Sums of squares for the O'Brien–Fendley chain

Each site n ∈ ℤ has a spin ½, with Pauli matrices Xₙ, Yₙ, Zₙ, and

H = Σₙ [−XₙXₙ₊₁ − Zₙ − ZₙXₙ₊₁Xₙ₊₂ − XₙXₙ₊₁Zₙ₊₂].

Bound the ground-state energy per site, e, by writing H as a constant plus squares.

Bounds are rounded outwards (lower ones down, upper ones up), but values after ≈ are rounded to the nearest. Gaps come from the printed numbers.

Term by term, e ≥ −4. Anticommuting terms do better, with a term shared among its translates where that helps: (−X₁X₂ − Z₁X₂X₃ − Z₂)² = 3 and (−(1/3)X₁X₂Z₃ − (1/3)X₂X₃Z₄ − (1/3)X₃X₄Z₅)² = 1/3, so e ≥ −√3 − √(1/3) ≥ −2.310.

A square A†A has a nonnegative mean, and a Pauli string's lies in [−1, 1]. Write ≃ for equality once summed over translates.
A = 6 − 3Z₃ − 3X₂X₃ − Z₁X₂X₃ − 3Z₂X₃X₄ − Z₃X₄X₅ has A†A = 65 + 6Z₁ − 36Z₃ − 36X₂X₃ + 6X₄X₅ − 12Z₁X₂X₃ − 36Z₂X₃X₄ − 12Z₃X₄X₅ ≃ 65 − 30Z₁ − 30X₁X₂ − 60Z₁X₂X₃.
B = 6 − 3Z₃ − 3X₃X₄ − X₁X₂Z₃ − 3X₂X₃Z₄ − X₃X₄Z₅ has B†B = 65 − 36Z₃ + 6Z₅ + 6X₁X₂ − 36X₃X₄ − 12X₁X₂Z₃ − 36X₂X₃Z₄ − 12X₃X₄Z₅ ≃ 65 − 30Z₁ − 30X₁X₂ − 60X₁X₂Z₃.
The summand of H is then ≃ (1/60) A†A + (1/60) B†B − 13/6, so e ≥ −13/6 ≈ −2.1667.

Matrix-product states of bond dimension χ give e ≤ −2.048 (χ = 2), −2.0893 (χ = 4), −2.0899 (χ = 8) and −2.0900 (χ = 16 to 32). From its unrounded means, the best has ⟨A†A⟩ = 2.3 and ⟨B†B⟩ = 2.3. With their weights these contribute 0.0383 + 0.0383 = 0.0766, which up to rounding is its excess over −13/6. The best product state found has −2.0152, which puts the correlation energy at about 0.0748. Gaps to −2.0900 below are fractions of that.

A semidefinite program finds the best squares built from all strings, of limited length, in a window of sites, with leftover terms of H bounded by their size:

most factors | most sites spanned | window | strings | e ≥ | gap | time
1 | 1 | 4 | 13 | −3.332 | 17× | 0.02 s
1 | 1 | 12 | 37 | −3.311 | 16× | 0.03 s
2 | 2 | 4 | 40 | −2.193 | 138% | 0.03 s
2 | 2 | 10 | 112 | −2.165 | 100% | 0.1 s
2 | 3 | 6 | 100 | −2.119 | 39% | 0.1 s
3 | 3 | 4 | 112 | −2.193 | 138% | 0.08 s
3 | 3 | 6 | 208 | −2.102 | 16% | 0.6 s
2 | 3 | 10 | 184 | −2.115 | 33% | 0.5 s
3 | 3 | 8 | 304 | −2.0981 | 11% | 3 s
3 | 4 | 6 | 397 | −2.102 | 16% | 3 s

So −2.0981 ≤ e ≤ −2.0900. The lower bound comes from the row (3, 3, 8), by a separate certificate that is not printed.

uncertified mean | best row's optimum | trial state
XₙXₙ₊₁ | 0.610 | 0.607
Zₙ | 0.609 | 0.606
ZₙXₙ₊₁Xₙ₊₂ | 0.440 | 0.438
XₙXₙ₊₁Zₙ₊₂ | 0.440 | 0.438